Pairing of 11 active protons in orbits of a spherical Nilsson potential: quasi-spin bounds

Above a frozen core, the model keeps seven levels (1p1/2, 0g9/2, 0g7/2, 1d5/2, 0h11/2, 1d3/2, 2s1/2) at ε = 0, 1.4, 5.7, 6.3, 7.7, 8.7, 9 MeV, with room for 1, 5, 4, 3, 6, 2, 1 time-reversed pairs. Of the 11 protons, one in 0g9/2 stays unpaired (seniority 1), and its fixed energy 1.4 is left out. With p_j pairs in level j, and S₊ = Σ S_j₊ creating a pair in any state,
H = 2.8 p₂ + 11.4 p₃ + 12.6 p₄ + 15.4 p₅ + 17.4 p₆ + 18 p₇ − G S₊S₋, G = 0.6 MeV.
Bound the lowest energy E in this sector.

Bounds are rounded outwards (lower ones down, upper ones up), and the terms that go into them to the safe side. Gaps come from the printed numbers, unless stated otherwise.

Blocking leaves Ω = 1, 4, 4, 3, 6, 2, 1 places for 5 pairs. The levels are quasi-spins 1/2, 2, 2, 3/2, 3, 1, 1/2, with S_j₊S_j₋ = p_j(Ω_j − p_j + 1). The Fermi sea p = (1, 4, 0, 0, 0, 0, 0) gives E ≤ 11.2 − 0.6·(1·1 + 4·1) = 8.2. The total quasi-spin is ≤ 21/2, so its Casimir gives S₊S₋ ≤ 5·17 = 85 and E ≥ 11.2 − 0.6·85 = −39.8. The state φ that attains 85 fills each level to 5/21, and has energy (5/21)·239.8 − 51 ≤ 6.10.

Schur complement. The state φ draws 5 of 21 places without replacement, so its energy variance is (5·16/20)·[3379.96/21 − (239.8/21)²] ≤ 122.224. Orthogonal to φ the quasi-spin is ≤ 19/2, so S₊S₋ ≤ 4·16 and H ≥ 11.2 − 0.6·64 = −27.2. With φ's energy rounded down, the lower root of (6.095 − E)(−27.2 − E) = 122.224 gives E ≥ −30.54.

Cauchy–Schwarz. With weights w = 0.111, 0.271, 0.185, 0.127, 0.212, 0.063, 0.031 of sum 1, S₊S₋ ≤ Σ S_j₊S_j₋/w_j, so H ≥ Σ f_j(p_j) with convex f_j:
f₁ = −(0.6/0.111) p(2 − p), increments −5.41
f₂ = 2.8 p − (0.6/0.271) p(5 − p), increments −6.06, −1.63, 2.80, 7.23
f₃ = 11.4 p − (0.6/0.185) p(5 − p), increments −1.57, 4.91, 11.40, 17.89
f₄ = 12.6 p − (0.6/0.127) p(4 − p), increments −1.57, 7.88, 17.32
f₅ = 15.4 p − (0.6/0.212) p(7 − p), increments −1.58, 4.08, 9.74, 15.40, 21.06, 26.72
f₆ = 17.4 p − (0.6/0.063) p(3 − p), increments −1.65, 17.40
f₇ = 18 p − (0.6/0.031) p(2 − p), increments −1.35
The 5 smallest increments end at −1.58 (next: −1.57) and give p = (1, 2, 0, 0, 1, 1, 0), so E ≥ −5.406 − 7.685 + 0 + 0 − 1.582 − 1.648 + 0 ≥ −16.33.

Two-level pieces. Write H as a sum of six pieces, each with one step of the spectrum and a share of G, so that E is at least the sum of their minima. With q pairs above level k, a piece is tridiagonal in q, for two quasi-spins that Perron–Frobenius makes maximal.
k | piece | quasi-spins | q | lowest ≥
1 | 2.8 q − 0.006 S₊S₋ | 1/2, 10 | 4 to 5 | 10.784
2 | 8.6 q − 0.426 S₊S₋ | 5/2, 8 | 0 to 5 | −10.989
3 | 1.2 q − 0.054 S₊S₋ | 9/2, 6 | 0 to 5 | −2.396
4 | 2.8 q − 0.102 S₊S₋ | 6, 9/2 | 0 to 5 | −5.494
5 | 2 q − 0.006 S₊S₋ | 9, 3/2 | 0 to 3 | −0.424
6 | 0.6 q − 0.006 S₊S₋ | 10, 1/2 | 0 to 1 | −0.485
Piece 1 has diagonal (10.786, 13.52) and off-diagonal −0.006·(√80). Shifted by −10.784, its pivots are 0.00200, 1.3 > 0.
Piece 5 has diagonal (−0.42, 1.622, 3.688, 5.778) and off-diagonal −0.006·(√210, √240, 12). Shifted by 0.424, its pivots are 0.00400, 0.156, 4.06, 6.2 > 0.
Piece 6 has diagonal (−0.48, 0.186) and off-diagonal −0.006·(√80). Shifted by 0.485, its pivots are 0.00500, 0.095 > 0.
Summing all six, E ≥ −9.01.

Barta. No off-diagonal element of H is positive, so E is at least the least local energy Hψ/ψ of any ψ > 0. With the amplitude Π x_j^p_j on each placement of the 5 pairs, Hψ/ψ = Σ 2ε_j p_j − G[5 + (Σ p_j/x_j)(Σ (Ω_j − p_j) x_j)]. For x = 1, 0.977, 0.403, 0.374, 0.32, 0.29, 0.282, the five lowest of the 266 fillings p and the highest are
(0, 0, 0, 0, 2, 2, 1): 83.6 − 0.6·(5 + 16.6927·8.922) ≥ −8.76
(0, 0, 0, 0, 3, 1, 1): 81.6 − 0.6·(5 + 16.37·8.892) ≥ −8.74
(0, 0, 0, 0, 3, 2, 0): 81 − 0.6·(5 + 16.272·8.884) ≥ −8.74
(0, 0, 0, 0, 5, 0, 0): 77 − 0.6·(5 + 15.625·8.824) ≥ −8.73
(0, 0, 0, 0, 4, 1, 0): 79 − 0.6·(5 + 15.949·8.854) ≥ −8.73
(0, 3, 0, 0, 0, 1, 1): 43.8 − 0.6·(5 + 10.065·6.921) ≥ −1.00
So E ≥ −8.76.

The projected BCS state (S₁₊ + 0.76 S₂₊ + 0.32 S₃₊ + 0.29 S₄₊ + 0.24 S₅₊ + 0.21 S₆₊ + 0.21 S₇₊)⁵|blocked⟩/5! has a squared norm of about 3.81, the t⁵ coefficient of (1 + t) (1 + 0.5776 t)⁴ (1 + 0.1024 t)⁴ (1 + 0.0841 t)³ (1 + 0.0576 t)⁶ (1 + 0.0441 t)² (1 + 0.0441 t). It has ⟨p⟩ ≈ 0.710, 2.30, 0.691, 0.436, 0.618, 0.161, 0.0803 and, from unrounded values, Σ 2ε_j⟨p_j⟩ ≤ 33.5877 and ⟨S₊S₋⟩ ≥ 64.5325, so E ≤ 33.5877 − 0.6·64.5325 ≤ −5.131. Barta's least and greatest local energies Hψ/ψ for a converged ψ > 0 (266 components, 30 ms) give −5.176 ≤ E ≤ −5.175, with ⟨p⟩ ≈ 0.711, 2.31, 0.689, 0.438, 0.615, 0.163, 0.0766. That upper bound is a gain of 13.375 MeV on the sea, of which this projected state misses 0.33%.

The column G = 0.6 gives the gap from each lower bound above to −5.175, as a share of that gain. The other two use their own gains, and retuned, unrounded bounds.
method | G = 0.15 | G = 0.6 | G = 2.4 | time
Casimir | 5587% | 259% | 29% | <1 ms
Schur | 5369% | 190% | 4.4% | <1 ms
Cauchy–Schwarz | 376% | 83% | 31% | 0.1 s
two-level pieces | 52% | 29% | 1.1% | 0.2 s
Barta | 319% | 27% | 0.49% | 80 ms